Quantum bond vibrations in a C₂₀H₁₄ skeleton with one five-membered ring, two seven-membered rings and one eight-membered ring

In a Su–Schrieffer–Heeger model without Coulomb terms, 20 π electrons in all, each of spin ½, move on 20 carbon atoms, bonded along 1–2–3–4–5–6–7–8–9–10–11–1, 2–9, 6–20–19–18–17–16–7, 8–12–13–14–15–16. The one-electron matrix h has −t on each of the 23 bonds, and each t is the coordinate of its own untruncated oscillator, with the potential (t − 1)²/κ and the quantum ω. In units of an unstrained bond's hopping, κ = 0.6 and ω = 0.1. Enclose the ground energy E, counted from the free oscillators' zero-point energy.

Bounds are rounded outwards (lower ones down, upper ones up), and both terms of a bond's energy are rounded so as to lower it. The tables' gaps come from the printed numbers.

At t = 1, det(x + h) = x²⁰ − 23x¹⁸ + 221x¹⁶ − 2x¹⁵ − 1157x¹⁴ + 28x¹³ + 3604x¹² − 148x¹¹ − 6836x¹⁰ + 368x⁹ + 7748x⁸ − 428x⁷ − 4933x⁶ + 184x⁵ + 1556x⁴ + 8x³ − 180x² − 18x + 1. The occupied Hückel levels are −2.476, −2.156, −1.855, −1.619, −1.486, −1.319, −1.136, −0.715, −0.601, −0.040, which before rounding give −26.809. A Lewis structure that doubles 1–11, 2–3, 4–5, 6–20, 7–8, 9–10, 12–13, 14–15, 16–17, 18–19, at t = 1.6, gives E ≤ −10·2.6 = −26.

At any geometry the electrons' energy is at least −tr|X|, with X = h − μ, and tr|X| ≤ tr(A + XA⁻¹X)/2 for every matrix A > 0. That is quadratic in the t's, so H lies above a set of softened harmonic oscillators. For μ = 0 and a diagonal A, each atom adds −A/2. A bond gains −ct², with c the mean of 1/A on its two atoms, and its ground energy is −c/(1 − κc) + (ω/2)(√(1 − κc) − 1).
A = 2.1, as in McClelland's bound, gives E ≥ −20·1.05 − 23(0.6667 + 0.0078) = −36.5135. Better, take A = 2 on the 14 atoms with two bonds and 2.4 on the six atoms with three bonds:
ten bonds of type 2–2: c = 1/2, 1 − κc = 7/10, energy −0.7143 − 0.0082
eight bonds of type 2–3: c = 11/24, 1 − κc = 29/40, energy −0.6322 − 0.0075
five bonds of type 3–3: c = 5/12, 1 − κc = 3/4, energy −0.5556 − 0.0067
So E ≥ −(14·2 + 6·2.4)/2 − 10·0.7225 − 8·0.6397 − 5·0.5623 = −36.3541.

From above, relaxing the bonds to t = 1 + κp, with p the bond order, moves the levels to −3.28, −2.89, −2.54, −2.22, −2.01, −1.80, −1.56, −0.97, −0.83, −0.20, at an elastic cost of 4.929. From the unrounded levels, that determinant gives E ≤ −31.684, and mixing in states with one phonon and one electron–hole pair gives E ≤ −31.757 (40 ms). The unrounded levels' HOMO–LUMO gap goes from 0.209 to 0.515. The tables give upper minus lower bound relative to the upper bound's gain over Hückel, here 4.948. The choice A = |X|, with μ at the Fermi level, makes the inequality exact at one geometry. At the relaxed one its diagonal is 1.74, 2.06, 1.69, 1.80, 1.66, 2.05, 1.95, 2.01, 2.02, 1.75, 1.81, 1.74, 1.76, 1.78, 1.71, 2.05, 1.74, 1.78, 1.78, 1.74. The first two rows are worked above, and each later bound is a separate certificate with a full matrix A.
A | E ≥ | gap
a number | −36.5135 | 96%
by number of bonds | −36.3541 | 93%
|X| with every t ≈ 1.35 | no bound: the oscillators are unstable | undefined
|X| at the relaxed geometry | −32.119 | 7.3%
optimized (30 ms) | −32.082 | 6.6%

At the relaxed geometry the comparison potential touches the true one and is convex, so for classical nuclei that geometry is the global minimum (to 10⁻⁶ in energy). The optimized A leaves frequencies of 0.40 to 0.86 times ω. Against the determinant it loses 0.398, 7.0% of that in the potential's minimum and 93.0% in zero-point energy, while the phonon admixture gains 0.073. Uncertified:
bonds | Hückel p | relaxed t | mean t in the lower bound
1–2 | 0.60 | 1.38 | 1.36
1–11 | 0.64 | 1.38 | 1.39
2–3 | 0.45 | 1.23 | 1.28
2–9 | 0.52 | 1.32 | 1.29
3–4 | 0.75 | 1.49 | 1.44
4–5 | 0.54 | 1.28 | 1.32
5–6 | 0.67 | 1.45 | 1.39
6–7 | 0.41 | 1.23 | 1.25
6–20 | 0.48 | 1.25 | 1.28
7–8 | 0.53 | 1.32 | 1.31
7–16 | 0.56 | 1.35 | 1.33
8–9 | 0.41 | 1.25 | 1.25
8–12 | 0.60 | 1.35 | 1.34
9–10 | 0.60 | 1.36 | 1.36
10–11 | 0.65 | 1.40 | 1.38
12–13 | 0.65 | 1.40 | 1.40
13–14 | 0.62 | 1.36 | 1.35
14–15 | 0.66 | 1.41 | 1.41
15–16 | 0.57 | 1.34 | 1.32
16–17 | 0.46 | 1.24 | 1.27
17–18 | 0.76 | 1.49 | 1.46
18–19 | 0.52 | 1.26 | 1.29
19–20 | 0.75 | 1.49 | 1.46

one change | range of relaxed t | E ≥, relaxed A | E ≥, optimized A | E ≤ | gap
ω = 0.03 | as above | −31.815 | −31.811 | −31.707 | 2.1%
ω = 0.3 | as above | −32.986 | −32.755 | −31.878 | 17%
ω = 0.5 | as above | −33.853 | −33.349 | −31.978 | 27%
ω = 1 | as above | −36.021 | −34.667 | −32.172 | 47%
κ = 0.1 | 1.04 to 1.08 | −27.709 | −27.705 | −27.631 | 9.0%
κ = 0.2 | 1.08 to 1.16 | −28.600 | −28.589 | −28.453 | 8.3%
κ = 0.3 | 1.12 to 1.24 | −29.485 | −29.467 | −29.277 | 7.7%
κ = 1.2 | 1.39 to 2.05 | unstable | −37.319 | −36.779 | 5.4%
κ = 1.5 | 1.45 to 2.34 | unstable | −39.979 | −39.326 | 5.2%